Boundary terms in a cluster bound for the spinless t–V model on a two-dimensional net with triangles, four-rings and four sites per cell at n = 1/2

Spinless fermions move on an infinite two-dimensional lattice with sites A, B, C and D in each cell. Each cell's bonds, with the far end's cell offset in brackets, are of five types:
  α: A–C
  β: A–D, C–D(0,1)
  γ: B–D
  δ: A–C(1,0), C–A(1,1)
  ζ: B–A(1,0), B–C(1,0)
Coordination numbers are 5 for A and C, and 3 for B and D.

  H = Σ_bonds [−t T_ij + V q_i q_j],

with T_ij = c†_i c_j + h.c. and q_i = n_i − ½. Here t = 1 and V = 1.5. There are n = 1/2 fermions per site, or 2 per cell, and e is the ground-state energy per site.

Take the cluster A00 B00 D00 A10 C10 D11, with sites numbered 1 to 6 in that order. Sites are named by position, so B10 is site B of cell (1,0). Which equalities between the means of equivalent operators raise its lower bound on e most, starting from equal weights?

Bounds are rounded outwards (lower ones down, upper ones up). Gaps and percentages come from the printed numbers.

Averaging a ground state over the lattice's symmetries keeps its energy and gives equivalent terms equal means. The equivalent sites are A ~ C. So if a cluster operator h has the same total coefficient, for each type of term, as one cell of H − μ Σ q_i, then 4e = ⟨h⟩, which is at least the lowest level λ of h over all sectors of particle number. Each bound has its own best μ, and a cluster's means refer to a mixture of the lowest states of h with the right density. The cluster has the bonds α 45, β 13 56, γ 23, δ 15, ζ 24 25. Equal weights give
  h = −(T_13 + T_23 + T_24 + T_25 + T_45 + T_56) − 2 T_15 + 1.5(q_1 q_3 + q_2 q_3 + q_2 q_4 + q_2 q_5 + q_4 q_5 + q_5 q_6) + 3 q_1 q_5 − μ[(2/3)(q_1 + q_4 + q_5) + q_2 + 0.5(q_3 + q_6)],
and e ≥ −1.3722 at μ ≈ −0.17. The largest sector has 20 states. Some of the means that should agree are (uncertified)
  T_13 0.575, T_56 0.640;
  T_24 0.844, T_25 0.128;
  q_2 q_4 −0.196, q_2 q_5 −0.023;
  q_1 0.030, q_4 0.041, q_5 0.005;
  q_3 0.050, q_6 −0.101.

Upper bounds come from trial states. Uncorrelated sites, filled at random, have energy 0. A Hartree–Fock state in a doubled cell (densities that differ by up to 0.66 on equivalent sites) gives e ≤ −0.9903. Separate strips holding 11/12 of the bonds, in matrix-product states of bond dimension 50, give e ≤ −0.9463. A gap is the distance from a lower bound to −0.9903, relative to the energy 0.9903 gained over the uncorrelated sites.

If operators F and G are equivalent in the lattice, a multiple of F − G may be added to h, and the best one forces ⟨F⟩ = ⟨G⟩. For the five types of operator whose means disagree most, among simple ones on up to three orbitals, imposing just the most violated relation gives
  T_24 − T_25, with mean 0.716: e ≥ −1.2502;
  q_2 q_5 − q_2 q_4, with mean 0.173: e ≥ −1.3078;
  q_3 − q_6, with mean 0.151: e ≥ −1.3706;
  q_2 T_35 − q_2 T_34, with mean 0.122: e ≥ −1.3493;
  q_5 T_24 − q_4 T_25, with mean 0.095: e ≥ −1.3655.
Each step below makes such trials and keeps the best, reoptimizing all coefficients. An arrow is a translation, and ~ another symmetry.
step | F | G | their sites | ⟨F⟩, ⟨G⟩ before | both after | lower bound | its rise as a share of the starting gap
1 | T_24 | T_25 | B00 A10 ~ B00 C10 | 0.844, 0.128 | 0.391 | −1.2502 | 32%
2 | T_35 | T_34 | D00 C10 ~ D00 A10 | 0.003, −0.166 | −0.077 | −1.2453 | 1.3%
3 | T_56 | T_13 | C10 D11 ~ A00 D00 | 0.546, 0.355 | 0.530 | −1.2397 | 1.5%
4 | q_5 T_34 | q_4 T_35 | C10 D00 A10 ~ A10 D00 C10 | 0.008, −0.044 | −0.014 | −1.2343 | 1.4%
5 | q_5 q_6 | q_1 q_3 | C10 D11 ~ A00 D00 | −0.120, −0.150 | −0.132 | −1.2303 | 1.0%
6 | q_3 | q_6 | D00 → D11 | 0.103, −0.076 | −0.005 | −1.2284 | 0.5%
7 | q_2 T_35 | q_2 T_34 | B00 D00 C10 ~ B00 D00 A10 | −0.023, −0.049 | −0.029 | −1.2271 | 0.3%
8 | q_2 q_5 | q_2 q_4 | B00 C10 ~ B00 A10 | −0.090, −0.135 | −0.100 | −1.2258 | 0.3%
9 | q_4 T_23 | q_5 T_23 | A10 B00 D00 ~ C10 B00 D00 | 0.064, 0.017 | 0.022 | −1.2253 | 0.1%

At step 3 the largest mismatch, 0.263 between q_4 and q_1, would have gained 0.0002, against 0.0056 for the one kept. Steps 2, 4, 7 and 9 bring in operators that h did not contain. Rounded to three decimals, the final certificate, at μ = 0.168, adds to h
  0.851(T_24 − T_25) + 0.291(T_35 − T_34) + 0.485(T_56 − T_13) − 0.286(q_5 T_34 − q_4 T_35) + 1.286(q_5 q_6 − q_1 q_3) + 0.048(q_3 − q_6) + 0.768(q_2 T_35 − q_2 T_34) + 0.329(q_2 q_5 − q_2 q_4) + 0.092(q_4 T_23 − q_5 T_23).
With 0, 1, 2, … fermions the lowest levels are about 3.34, −3.45, −4.901, −4.901, −4.901, −4.15, 2.66. The proved minimum gives e ≥ −4.9010/4 ≥ −1.2253.

Optimizing the weights of H's terms imposes 7 relations and gives −1.2367. Whole families add to that:
family | more relations | lower bound | share of that gap closed
+ T_ij | 1 | −1.2271 | 3.9%
+ q_k T_ij | 5 | −1.2282 | 3.4%
+ q_i q_j | 1 | −1.2355 | 0.5%
+ q_k q_i q_j | 1 | −1.2363 | 0.2%
+ the families on up to two orbitals together | 2 | −1.2271 | 3.9%
+ the families on up to three orbitals together | 8 | −1.2225 | 5.8%
The single families' largest mismatches at the optimized weights are T_35 −0.003 against T_34 −0.247; q_4 T_23 0.071 against q_5 T_23 0.015; q_3 q_5 0.051 against q_3 q_4 0.022; q_2 q_3 q_5 −0.004 against q_2 q_3 q_4 −0.010.
The last row took <0.1 s from a warm start, and the nine chosen relations reach 98% of its gain over their starting point.

The gap 0.2322 of the best bound splits among the terms of H by the difference of their uncertified means:
term | coefficient per site | mean in the bound | in the best trial state | part of the gap
T_ij on α bonds | −0.25 | 0.2610 | 0.1264 | 0.034
q_i q_j on α bonds | 0.375 | 0.0014 | 0.0785 | 0.029
T_ij on β bonds | −0.5 | 0.5245 | 0.4000 | 0.062
q_i q_j on β bonds | 0.75 | −0.1378 | −0.1343 | 0.003
T_ij on γ bonds | −0.25 | 0.3678 | 0.3530 | 0.004
q_i q_j on γ bonds | 0.375 | −0.1316 | −0.1389 | −0.003
T_ij on δ bonds | −0.5 | 0.5196 | 0.3270 | 0.096
q_i q_j on δ bonds | 0.75 | −0.1328 | −0.1096 | 0.017
T_ij on ζ bonds | −0.5 | 0.4289 | 0.4002 | 0.014
q_i q_j on ζ bonds | 0.75 | −0.1026 | −0.1352 | −0.024

Result: −1.2225 ≤ e ≤ −0.9903, a gap of 23%. The lower bound comes from adding the families on up to three orbitals together, by a separate certificate that is not shown.